Local energies of the spin-½ XXZ J₁–J₃ chain

Each site n ∈ ℤ has a spin Sₙ of length ½ (ħ = 1), and

H = Σₙ [SˣₙSˣₙ₊₁ + SʸₙSʸₙ₊₁ + 0.5 (SᶻₙSᶻₙ₊₁ + SᶻₙSᶻₙ₊₃) + SˣₙSˣₙ₊₃ + SʸₙSʸₙ₊₃].

Bound the ground-state energy per site, e, by Barta's inequality with Jastrow functions.

Bounds are rounded outwards (lower ones down, upper ones and ⟨H⟩ up), but a fraction's decimal after ≈ is rounded to the nearest. Gaps come from the printed bounds.

Turning S₁, S₃, … by π about z leaves no positive off-diagonal element. The ground state is then nonnegative, so for any ψ > 0, e is an average of the local energy Hψ/ψ per site over configurations, and at least its minimum.

For ψ = 1 the local energy is 0.25 on the repeated pattern ↑, −1.25 on ↑↓, −0.25 on ↑↑↓ and −0.5 on ↑↑↑↓, and a search of all patterns finds nothing lower than −1.25.

For ψ = Πₙ u^(2 SᶻₙSᶻₙ₊₁), lowering Sᶻₙ and raising Sᶻₙ₊₁ multiplies ψ by u^(−2Sᶻₙ₋₁ + 2Sᶻₙ₊₂); lowering Sᶻₙ and raising Sᶻₙ₊₃, by u^(−2Sᶻₙ₋₁ − 2Sᶻₙ₊₁ + 2Sᶻₙ₊₂ + 2Sᶻₙ₊₄) (with the values before the move).

pattern | local energy | at u = 7/8
↑ | 0.25 | 0.2500
↑↓ | −0.25 − 0.5(u² + u⁴) | −0.925903
↑↑↓ | −0.25 | −0.2500
↑↑↑↓ | −0.25 − 0.25u² | −0.4414
↑↑↓↓ | −0.25 − 0.25u⁻² | −0.5765
↑↑↑↓↓↓ | −5/12 − (1/6)(u⁻⁴ + u⁻²) | −0.9187

Each piece of the local energy depends on at most six consecutive spins, so a configuration is a path through overlapping words, and the lowest is a cycle. The table shows a few, including the lowest from a search of them all, the pattern ↑↓, so e ≥ −0.9260.

For ψ = Πₙ u^(2 (SᶻₙSᶻₙ₊₁ + SᶻₙSᶻₙ₊₃)), lowering Sᶻₙ and raising Sᶻₙ₊₁ multiplies ψ by u^(−2Sᶻₙ₋₃ + 2Sᶻₙ₋₂ − 2Sᶻₙ₋₁ + 2Sᶻₙ₊₂ − 2Sᶻₙ₊₃ + 2Sᶻₙ₊₄); lowering Sᶻₙ and raising Sᶻₙ₊₃, by u^(−2Sᶻₙ₋₃ − 2Sᶻₙ₋₁ − 2Sᶻₙ₊₁ + 2Sᶻₙ₊₂ + 2Sᶻₙ₊₄ + 2Sᶻₙ₊₆).

pattern | local energy | at u = 6/7
↑ | 0.25 | 0.2500
↑↓ | −0.25 − u⁶ | −0.6466
↑↑↓ | 1/12 − (1/3)u⁻⁴ | −0.5342
↑↑↑↓ | −0.5u² | −0.3673
↑↑↓↓ | −0.5u⁻² | −0.6806
↑↑↑↓↓↓ | −1/12 − (1/6)u⁻² − 0.5u² | −0.6775

With words of ten spins, the search finds no cycle below the pattern ↑↑↓↓, so e ≥ −49/72 ≈ −0.6806.

A matrix-product state of bond dimension 32 gives e ≤ −0.608. Each row below optimizes one factor for every product of z components of its type and of even degree. The factors printed above were simplified, so a row of the same type can do better. A gap is the distance to −0.608 as a fraction of |e| ≈ 0.608.

products | factors | e ≥ | gap | some lowest patterns | ⟨H⟩ in ψ | time
pairs, distance ≤ 1 | 1 | −0.922 | 52% | ↑↓, ↑↑↑↓↓↓ | −0.536 | 0.01 s
pairs, distance ≤ 2 | 2 | −0.869 | 43% | ↑↓, ↑↑↑↓↓, ↑↑↑↓↓↓ | −0.499 | 0.01 s
pairs, distance ≤ 3 | 3 | −0.673 | 11% | ↑↓, ↑↑↑↓↓↓, ↑↑↓↑↓↓↑↓ | −0.574 | 0.03 s
pairs, distance ≤ 4 | 4 | −0.669 | 10% | ↑↓, ↑↑↓↓, ↑↑↑↑↓↓↓↓ | −0.576 | 0.05 s
pairs, distance ≤ 5 | 5 | −0.666 | 9.5% | ↑↓, ↑↑↓↓, ↑↑↑↑↓↓↓↓ | −0.584 | 0.2 s
pairs, distance ≤ 6 | 6 | −0.660 | 8.6% | ↑↓, ↑↑↑↑↓↓↓↓, ↑↑↓↑↓↓↑↓ | not computed | 1 s
degree ≤ 4, distance ≤ 5 | 15 | −0.655 | 7.7% | ↑↓, ↑↑↓↓, ↑↑↑↑↓↓↓↓ | −0.584 | 0.6 s
degree ≤ 4, distance ≤ 6 | 26 | −0.643 | 5.8% | ↑↓, ↑↑↓↓, ↑↑↑↓↓↓↑↓ | not computed | 5 s

So local energies and that state give −0.643 ≤ e ≤ −0.608. The lower bound comes from the optimized factors of the row “degree ≤ 4, distance ≤ 6”, by a separate certificate that is not printed. For comparison, locally translation-invariant density matrices on seven spins give e ≥ −0.651 (0.2 s), a gap of 0.043, which is 1.2 times wider than the 0.035 of local energies.